Quenched free energy of a disordered interface between two walls

An interface has heights 0 to 3, and at each step stays level, with weight x, or moves by one. It then gains the weight u at height 0 or v at height 3. Steps are independently of type A with (u, v) = (5, 1) or B with (u, v) = (1, 5), with probabilities 4/5 and 1/5, and x = 3 throughout. Bound γ = lim ⟨ln Z⟩/N = −βf per step.

Bounds are rounded outwards (lower ones down, upper ones up), as are the least and greatest ratios below. Gaps come from the printed numbers.

The state is the height. From the old state (row) to the new (column), the transfer matrices are A = [15 1 0 0; 5 3 1 0; 0 1 3 1; 0 0 1 3] and B = [3 1 0 0; 1 3 1 0; 0 1 3 5; 0 0 1 15].

By Jensen, averaging Z itself bounds γ from above: (4/5)A + (1/5)B = [63 5 0 0; 21 15 5 0; 0 5 15 9; 0 0 5 27]/5 has the characteristic polynomial 25λ⁴ − 600λ³ + 4451λ² − 12222λ + 10395 and top eigenvalue 13.0233, so γ ≤ 2.5668. Multiplying each type's matrix by some c > 0 only adds ⟨ln c⟩ to γ, but can improve this annealed bound (Morita). Annealing shifts the types' frequencies to 0.946 and 0.054, and c = (2, 7) counters that. It gives [141 15 0 0; 47 45 15 0; 0 15 45 43; 0 0 15 129]/5, with eigenvalue 29.6126, and subtracting (4/5) ln 2 + (1/5) ln 7 leaves γ ≤ 2.4446. Such weights on runs of 2, 3 and 4 steps give 2.4421, 2.4417 and 2.4416. From below, ln Z is convex in the entries' logarithms, so each entry may be replaced by its geometric mean: [10.8717 1 0 0; 3.62390 3 1 0; 0 1 3 1.37973; 0 0 1 4.13919] has eigenvalue 11.3141, and γ ≥ 2.4260.

End the product of matrices with the column e = (1, 4, 2, 1), which doesn't change γ. A step M after the k steps W multiplies Z by a weighted mean of the ratios of WMe's components to We's, whatever came earlier. So the mean logarithms of the least and greatest ratio bound γ.
k = 0: Ae = (19, 19, 11, 5): 19/4 to 19; Be = (7, 15, 15, 17): 15/4 to 17. So (4/5) ln(19/4) + (1/5) ln(15/4) ≤ γ ≤ (4/5) ln 19 + (1/5) ln 17, or 1.510 ≤ γ ≤ 2.923.
k = 1: AAe = (304, 163, 57, 26): 57/11 to 16; ABe = (120, 95, 77, 66): 5 to 66/5; BAe = (76, 87, 77, 86): 86/17 to 76/7; BBe = (36, 67, 145, 270): 67/15 to 270/17. So (16/25) ln(57/11) + (4/25) ln 5 + (4/25) ln(86/17) + (1/25) ln(67/15) ≤ γ ≤ (16/25) ln 16 + (4/25) ln(66/5) + (4/25) ln(76/7) + (1/25) ln(270/17), or 1.629 ≤ γ ≤ 2.680.
k = 2: AAAe = (4723, 2066, 360, 135): 135/26 to 15.537; AABe = (1895, 962, 392, 275): 962/163 to 275/26; ABAe = (1227, 718, 404, 335): 335/66 to 409/40; ABBe = (607, 526, 772, 955): 607/120 to 955/66; BAAe = (1075, 850, 464, 447): 447/86 to 1075/76; BABe = (455, 482, 656, 1067): 482/87 to 1067/86; BBAe = (315, 414, 748, 1367): 5.062 to 35/4; BBBe = (175, 382, 1852, 4195): 175/36 to 839/54. The unrounded ratios give 1.660 ≤ γ ≤ 2.601.
k = 3: AAAAe = (72911, 30173, 3281, 765): 17/3 to 15.438; AAABe = (29387, 12753, 2413, 1217): 6.172 to 9.015; AABAe = (19123, 8693, 2265, 1409): 5.123 to 10.092; AABBe = (9631, 5385, 3797, 3637): 5.082 to 13.226; ABAAe = (16975, 8389, 2689, 1805): 361/67 to 13.835; ABABe = (7307, 4377, 3517, 3857): 5.955 to 11.514; ABBAe = (5139, 3565, 4025, 4849): 5.077 to 8.467; ABBBe = (3007, 3873, 10133, 14437): 4.953 to 15.118; BAAAe = (16235, 11281, 3821, 2385): 795/149 to 15.103; BAABe = (6647, 5173, 3513, 4517): 6.085 to 10.106; BABAe = (4399, 3785, 3605, 5429): 5.088 to 9.669; BABBe = (2347, 2957, 7617, 15097): 5.158 to 14.150; BBAAe = (4075, 4089, 4477, 7169): 5.244 to 815/63; BBABe = (1847, 2557, 7785, 16661): 5.863 to 12.189; BBBAe = (1359, 2305, 9493, 21253): 5.066 to 7.766; BBBBe = (907, 3173, 26913, 64777): 907/175 to 15.442. The unrounded ratios give 1.712 ≤ γ ≤ 2.564.

Gaps are relative to the plain annealed bound's excess over the last row's midpoint, 0.127.
k | sequences | γ ≥ | γ ≤ | gap | time
3 | 16 | 1.712 | 2.564 | 671% | <0.01 s
4 | 32 | 1.825 | 2.542 | 565% | <0.01 s
5 | 64 | 1.978 | 2.524 | 430% | <0.01 s
6 | 128 | 2.115 | 2.507 | 309% | <0.01 s
7 | 256 | 2.216 | 2.493 | 218% | <0.01 s
8 | 512 | 2.285 | 2.480 | 154% | <0.01 s
10 | 2,048 | 2.365 | 2.463 | 77% | 0.01 s
12 | 8,192 | 2.403 | 2.453 | 39% | 0.05 s
14 | 32,768 | 2.422 | 2.448 | 20% | 0.2 s
16 | 131,072 | 2.431 | 2.445 | 11% | 0.7 s
18 | 524,288 | 2.4362 | 2.4429 | 5.3% | 3 s

The periodic chain AABAA grows at 2.4370 per step, within the bounds. Long pure stretches, with eigenvalues 15.4057 and 15.4057, give 2.7347, above γ.